Density-matrix bounds for H₂NNCO as the C–O bond stretches, (6e, 6o)

The model geometry is Cs, with these bond lengths in Å: C–O 1.16; C–N1 1.19; N1–N2 1.38; N2–H1, N2–H2 1.02. Angles: C–N1–N2 142°, O–C–N1 164°, H1–N2–N1 108°. Dihedrals: C–N1–N2–H1 121°, O–C–N1–N2 180°. From there C–O is set to r = 1, 1.16, 1.4, 1.7 and 2 Å, the pieces moving rigidly. At each point H is the Coulomb Hamiltonian of 6 electrons in the 6 natural orbitals of a ¹A′ CASSCF/cc-pVDZ solution, with 12 inner orbitals (10 a′, 2 a″) kept full. This finite model is defined by its integrals in double precision, and its lower bounds say nothing about the continuum.

Orbitals at 1.16 Å (Cs labels; main atomic weights; outer means beyond the valence shells):
1 (a′): π(C–O); O 2p 51%, C 2p 33%
2 (a″): mixed; N1 2p 70%, C 2p 14%
3 (a′): mixed; N1 2p 59%, O 2p 26%
4 (a′): π*(C–O, C–N1); C 2p 49%, N1 2p 20%
5 (a″): π*(C–O, C–N1); C 2p 53%, N1 2p 25%
6 (a′): outer

E(r) is H's lowest singlet eigenvalue, in millihartree (mEh) from −222.751 hartree. The correlation energy will mean its depth below the restricted Hartree–Fock solution of H that is reached from Φ, the closed-shell determinant of these orbitals with most weight in that state. How do the lower bounds hold up along this path, and do MP2 or coupled cluster fall below them?

Energy bounds are rounded outwards (lower ones down, upper ones up), and MP2, CCSD and CCSD(T) energies towards E. The bounds' gaps, and the percentages that follow, come from the printed numbers.

⟨H⟩ is linear in the one- and two-electron density matrices (the moments), so its minimum under conditions that every state obeys is a lower bound, here certified in interval arithmetic. The minimizing moments are called the optimum. With annihilators a, occupations n = a†a and their total N, ⟨B†B⟩ ≥ 0 for any linear combination B of monomials aa (D), a†a† (Q) or a†a (G). For aaa (T1) or a†aa (T2), the three-electron terms cancel in ⟨B†B + BB†⟩ ≥ 0. The moments are spin-invariant, and obey the sum rules ⟨X(N − 6)⟩ = ⟨XS_z⟩ = 0 for X = 1 or a†a.

Full CI gives the trial state Ψ (¹A′), which is numerically exact, so the gaps below are the lower bounds' own slack.
r | natural occupations | weight of Φ | correlation energy | E ≤
1 Å | 1.98 1.97 1.96 0.05 0.03 0.01 | 0.96 | 72.9 | −3.576
1.16 Å | 1.98 1.96 1.95 0.06 0.04 0.01 | 0.95 | 81.9 | −83.223
1.4 Å | 1.97 1.95 1.95 0.06 0.05 0.02 | 0.94 | 96.5 | −28.200
1.7 Å | 1.94 1.94 1.93 0.07 0.06 0.05 | 0.91 | 114 | 54.804
2 Å | 1.95 1.94 1.93 0.07 0.06 0.04 | 0.92 | 107 | 104.910

Lower bounds, with each gap as a share of the correlation energy:
r | DQ | DQG | DQG+T1 | DQG+T1+T2
1 Å | −173.7 (233%) | −6.65 (4.2%) | −4.897 (1.8%) | −3.760 (0.25%)
1.16 Å | −268.8 (227%) | −86.80 (4.4%) | −84.868 (2.0%) | −83.499 (0.34%)
1.4 Å | −248 (228%) | −33.44 (5.4%) | −30.156 (2.0%) | −28.745 (0.56%)
1.7 Å | −265 (281%) | 44.92 (8.7%) | 51.83 (2.6%) | 53.977 (0.73%)
2 Å | −259 (340%) | 94.29 (9.9%) | 101.66 (3.0%) | 104.021 (0.83%)
mean seconds | 0.08 | 0.1 | 0.3 | 1

Next is the DQG optimum, uncertified. An eigenvalue is the least value of a condition's mean square over B with coefficients of norm 1 (– if above −10⁻⁵).
r | DQG gap | largest difference from Ψ's occupations | T1 eigenvalue | T2 eigenvalue | gap closed by T1
1 Å | 3.074 | 0.0033 | −0.0035 | −0.0053 | 57%
1.16 Å | 3.577 | 0.0046 | −0.0045 | −0.0071 | 54%
1.4 Å | 5.24 | 0.0063 | −0.0062 | −0.0084 | 63%
1.7 Å | 9.884 | 0.012 | −0.0088 | −0.014 | 70%
2 Å | 10.62 | 0.011 | −0.011 | −0.016 | 69%

At 1.16 Å, Ψ has the leading weights |222000⟩ 0.947, |211110⟩ 0.016, |220200⟩ 0.011 (digits are occupations of that point's natural orbitals, in order). The DQG optimum violates T1, for example on orbitals 1 [π(C–O)], 2 [mixed] and 5 [π*(C–O, C–N1)]. For B = a₅↑a₂↑a₁↓ (braces are anticommutators), {B†, B} = n₁↓n₂↑n₅↑ + (1−n₁↓)(1−n₂↑)(1−n₅↑) = 1 − n₁↓ − n₂↑ − n₅↑ + n₁↓n₂↑ + n₁↓n₅↑ + n₂↑n₅↑ has the mean 0.0008 in Ψ, but −0.0013 in that optimum. Alone, this inequality gives E ≥ −86.71, closing 2.5% of the gap.

That optimum also violates T2, for example on orbitals 2 [mixed] and 4, 5 [π*(C–O, C–N1)]. For B = a†₄↓a₅↑a₂↑, {B†, B} = n₂↑(1−n₄↓)n₅↑ + (1−n₂↑)n₄↓(1−n₅↑) = n₄↓ − n₂↑n₄↓ + n₂↑n₅↑ − n₄↓n₅↑ has the mean 0.0006 in Ψ, but −0.0016 in that optimum. Alone, this inequality gives E ≥ −86.71, closing 2.5% of the gap.

At 2 Å, where the DQG gap is largest in mEh, Ψ has the leading weights |222000⟩ 0.917, |211110⟩ 0.020, |220200⟩ 0.019. The DQG optimum violates T1, for example on orbitals 2, 3 [π(C–N1)] and 4, 5 [π*(C–N1)]. Take B₁ = a₄↑a₂↓a₂↑ and B₂ = a₅↓a₃↑a₂↑.
rounded mean of | Ψ | DQG
{B₁†, B₁} = n₂↑n₂↓n₄↑ + (1−n₂↑)(1−n₂↓)(1−n₄↑) = 1 − n₂↑ − n₂↓ − n₄↑ + n₂↑n₂↓ + n₂↑n₄↑ + n₂↓n₄↑ | 0.0374 | 0.0410
{B₂†, B₂} = n₂↑n₃↑n₅↓ + (1−n₂↑)(1−n₃↑)(1−n₅↓) | 0.0081 | 0.0033
{B₁†, B₂} = [n₂↑ + (1−n₂↑)]a†₂↓a†₄↑a₅↓a₃↑ = a†₂↓a†₄↑a₅↓a₃↑ | 0.0142 | 0.0176
In the last column the cross term's size exceeds the Cauchy–Schwarz limit √(0.0410×0.0033) = 0.0116. For B = B₁ − 2B₂, ⟨B†B + BB†⟩ = 0.0410 + 4×0.0033 − 4×0.0176 = −0.0162, against 0.0130 in Ψ. Alone, this 2×2 block gives E ≥ 94.62, closing 3.1% of the gap.

That optimum also violates T2, for example on orbitals 2 [π(C–N1)] and 4, 5 [π*(C–N1)]. Take B₁ = a†₄↓a₅↑a₂↓ and B₂ = a†₄↑a₅↑a₂↑.
rounded mean of | Ψ | DQG
{B₁†, B₁} = n₂↓(1−n₄↓)n₅↑ + (1−n₂↓)n₄↓(1−n₅↑) = n₄↓ − n₂↓n₄↓ + n₂↓n₅↑ − n₄↓n₅↑ | 0.0092 | 0.0043
{B₂†, B₂} = n₂↑(1−n₄↑)n₅↑ + (1−n₂↑)n₄↑(1−n₅↑) | 0.0044 | −0.0004
{B₁†, B₂} = −[n₅↑ + (1−n₅↑)]a†₂↓a†₄↑a₄↓a₂↑ = −a†₂↓a†₄↑a₄↓a₂↑ | −0.0030 | −0.0044
The last column's −0.0004 for B₂ is already impossible, and the cross term makes it worse. For B = B₁ + B₂, ⟨B†B + BB†⟩ = 0.0043 − 0.0004 − 2×0.0044 = −0.0049, against 0.0076 in Ψ. Alone, this 2×2 block gives E ≥ 94.39, closing 0.9% of the gap.

MP2, CCSD (iterated from the CISD amplitudes) and CCSD(T) are floating-point values for the same H, on the restricted Hartree–Fock solution that Φ relaxes to.
r | HOMO–LUMO gap (hartree) | MP2 | CCSD | CCSD(T)
1 Å | 0.85 | 10.1 | −2.35 | −3.25
1.16 Å | 0.80 | −67.3 | −81.61 | −82.78
1.4 Å | 0.81 | −8.3 | −26.77 | −27.72
1.7 Å | 0.76 | 79.7 | 56.80 | 55.35
2 Å | 0.75 | 125.0 | 107.5 | 105.55
All the values shown lie above the upper bounds, and so above E.

One point's lower bound and another's upper bound enclose E(2 Å) − E(1.16 Å), which the trial energies put at 188.133.
conditions | at least | at most | width over that
DQG | 94.29 − (−83.223) = 177.513 | 104.910 − (−86.80) = 191.71 | 7.5%
DQG+T1 | 101.66 − (−83.223) = 184.883 | 104.910 − (−84.868) = 189.778 | 2.6%
DQG+T1+T2 | 104.021 − (−83.223) = 187.244 | 104.910 − (−83.499) = 188.409 | 0.62%
DQG proves that 1.16 Å is the lowest of these points in this orbital space, whereas DQ cannot rule out 1 Å, 1.4 Å, 1.7 Å or 2 Å.